Ground-state bootstrap of a soft mode with two components

On the whole of ℝ², with ħ = 1, H = ½(p_x² + p_y²) + V and
  V = −2(x² + y²) + 0.25(x² + y²)² + 2x²y² − xy.
Bound the ground energy E₀ on both sides.

Bounds, including derived ones, are rounded outwards (lower ones down, upper ones up). Widths and growth factors come from the printed numbers, and keep two significant digits.

Expanded, V = 0.25x⁴ + 2.5x²y² + 0.25y⁴ − 2x² − xy − 2y². The ground state is invariant under (x, y) → (−x, −y) and (x, y) → (y, x). The partial derivatives of V are
  V_x = x³ + 5xy² − 4x − y
  V_y = 5x²y + y³ − x − 4y
Stationarity, ⟨[H, O]⟩ = 0, gives
  O = xp_x: ⟨p_x²⟩ = ⟨x⁴⟩ + 5⟨x²y²⟩ − 4⟨x²⟩ − ⟨xy⟩
So E₀ = ⟨ε⟩, with ε = 0.75x⁴ + 7.5x²y² + 0.75y⁴ − 4x² − 2xy − 4y².

Every state has ⟨O†O⟩ ≥ 0, and the ground state also has ⟨O†[H, O]⟩ ≥ 0, as O cannot lower its energy. For O = ∂_x + W, with a polynomial W, these are ⟨P⟩ ≥ 0 and ⟨N⟩ ≥ 0, where
  P = xV_x + W² − W_x, N = ½V_xx − 2WV_x + 0.5|∇W|², and likewise in the other variables.

From below:
  O = ∂_x + 0.2x: P₁ = x⁴ + 5x²y² − 3.96x² − xy − 0.2
  O = ∂_y + 0.2y: P₂ = 5x²y² + y⁴ − xy − 3.96y² − 0.2
  ε − 0.5P₁ − 0.5P₂ = 0.25x⁴ + 2.5x²y² + 0.25y⁴ − 2.02x² − xy − 2.02y² + 0.2
This equals −4.1 + vᵀGv, where the positive pivots of G's Gaussian elimination show that it is a sum of squares:
  v = (y², xy, x², 1), G = [0.25, 0, 0.249, −1.01; 0, 2.002, 0, −0.5; 0.249, 0, 0.25, −1.01; −1.01, −0.5, −1.01, 4.3], pivots ≈ 0.25, 2.0, 0.0020, 0.087
Hence E₀ ≥ −4.1.

From above:
  O = ∂_x + 1.4x − 0.1y: N₃ = −2.8x⁴ + 0.2x³y − 14x²y² + xy³ + 12.7x² + 2xy + 2.3y² − 1.015
  O = ∂_y − 0.1x + 1.4y: N₄ = x³y − 14x²y² + 0.2xy³ − 2.8y⁴ + 2.3x² + 2xy + 12.7y² − 1.015
  −ε − 0.3N₃ − 0.3N₄ = 0.09x⁴ − 0.36x³y + 0.9x²y² − 0.36xy³ + 0.09y⁴ − 0.5x² + 0.8xy − 0.5y² + 0.609
This equals −0.17 + vᵀGv:
  v = (y², xy, x², 1), G = [0.09, −0.18, 0.088, −0.25; −0.18, 0.724, −0.18, 0.4; 0.088, −0.18, 0.09, −0.25; −0.25, 0.4, −0.25, 0.779], pivots ≈ 0.090, 0.36, 0.0039, 0.046
Hence E₀ ≤ 0.17.

Give weight 1 to x and y and weight 2 to each momentum. Both conditions, for all O up to a total weight, and stationarity, for products of two such O, form a semidefinite program in the moments. Its least and greatest ⟨H⟩ bound E₀, and its duals are checked exactly. The width between the bounds is relative to the zero-point energy, E₀ − min V ≈ 2.75.

constraints | free moments | lower | upper | width | seconds
⟨V⟩ with position moments only | 5 | −4.1251 | none | — | 0.02
weight 2, without ⟨O†[H, O]⟩ ≥ 0 | 5 | −4.00 | none | — | 0.02
weight 2 (8 operators) | 5 | −4.00 | −0.46 | 1.3 | 0.04
weight 3 (16 operators) | 10 | −1.65 | −0.46 | 0.43 | 0.06
weight 4 (30 operators) | 16 | −1.391 | −0.96 | 0.16 | 0.1
weight 5 (50 operators) | 25 | −1.3731 | −1.24 | 0.048 | 0.2
weight 6 (80 operators) | 35 | −1.371752 | −1.341 | 0.011 | 0.7
weight 7 (120 operators) | 49 | −1.3716942 | −1.37106 | 2.3×10⁻⁴ | 2
weight 8 (175 operators) | 64 | −1.37169258 | −1.3716844 | 3.0×10⁻⁶ | 9
weight 9 (245 operators) | 84 | −1.37169255 | −1.37169252 | 1.1×10⁻⁸ | 36

Trial states give E₀ ≤ −1.03 (Hartree product) and E₀ ≤ −1.37169252 (44 oscillator states a variable). The bootstrap's upper bound passes the first at weight 5.

With constraints left out at weight 7, each bound's distance from the opposite end of the best interval, [−1.37169255, −1.37169252], grows by the factor in brackets:

restriction | lower | upper
momenta appear in no product | −1.81 (×2.6×10⁵) | −0.46 (×1400)
no O above weight 2 mixes variables | −1.63 (×1.5×10⁵) | −0.61 (×1200)
⟨O†O⟩ only without momenta | −1.371717 (×15) | −1.359 (×20)
⟨O†[H, O]⟩ ≥ 0 only to weight 6, stationarity kept | −1.371752 (×35) | −1.341 (×49)
⟨O†O⟩ only to weight 6 | −1.371704 (×6.8) | −1.3658 (×9.3)

The same constraints bound other means. The further columns are uncertified.

mean of | certified at weight 7 | a loose optimum at weight 2, without ⟨O†[H, O]⟩ ≥ 0 | Hartree product state
x² | [1.24988, 1.25056] | 2.032 | 0.18
xy | [0.27438, 0.27472] | 0.25 | 0.24
x⁴ | [3.7975, 3.8008] | 8.195 | 0.097
p_x² | [0.8435, 0.8450] | 0.12 | 1.59

The loose optimum has ⟨x⁴⟩/⟨x²⟩² = 1.98, while the true ratio is in [2.428, 2.433]. O = x + y − 0.05x³ − 0.19x²y − 0.19xy² − 0.05y³ has zero mean, ⟨O[H, O]⟩ ≤ 0.367 and ⟨O²⟩ ≥ 1.7678, so E₁ − E₀ ≤ 0.208 (diagonalization gives 0.157). The harmonic approximation min V + ½Σω, with min V ≈ −4.125 and ω ≈ 2.79, 4.03, gives −0.715, which is provably too high.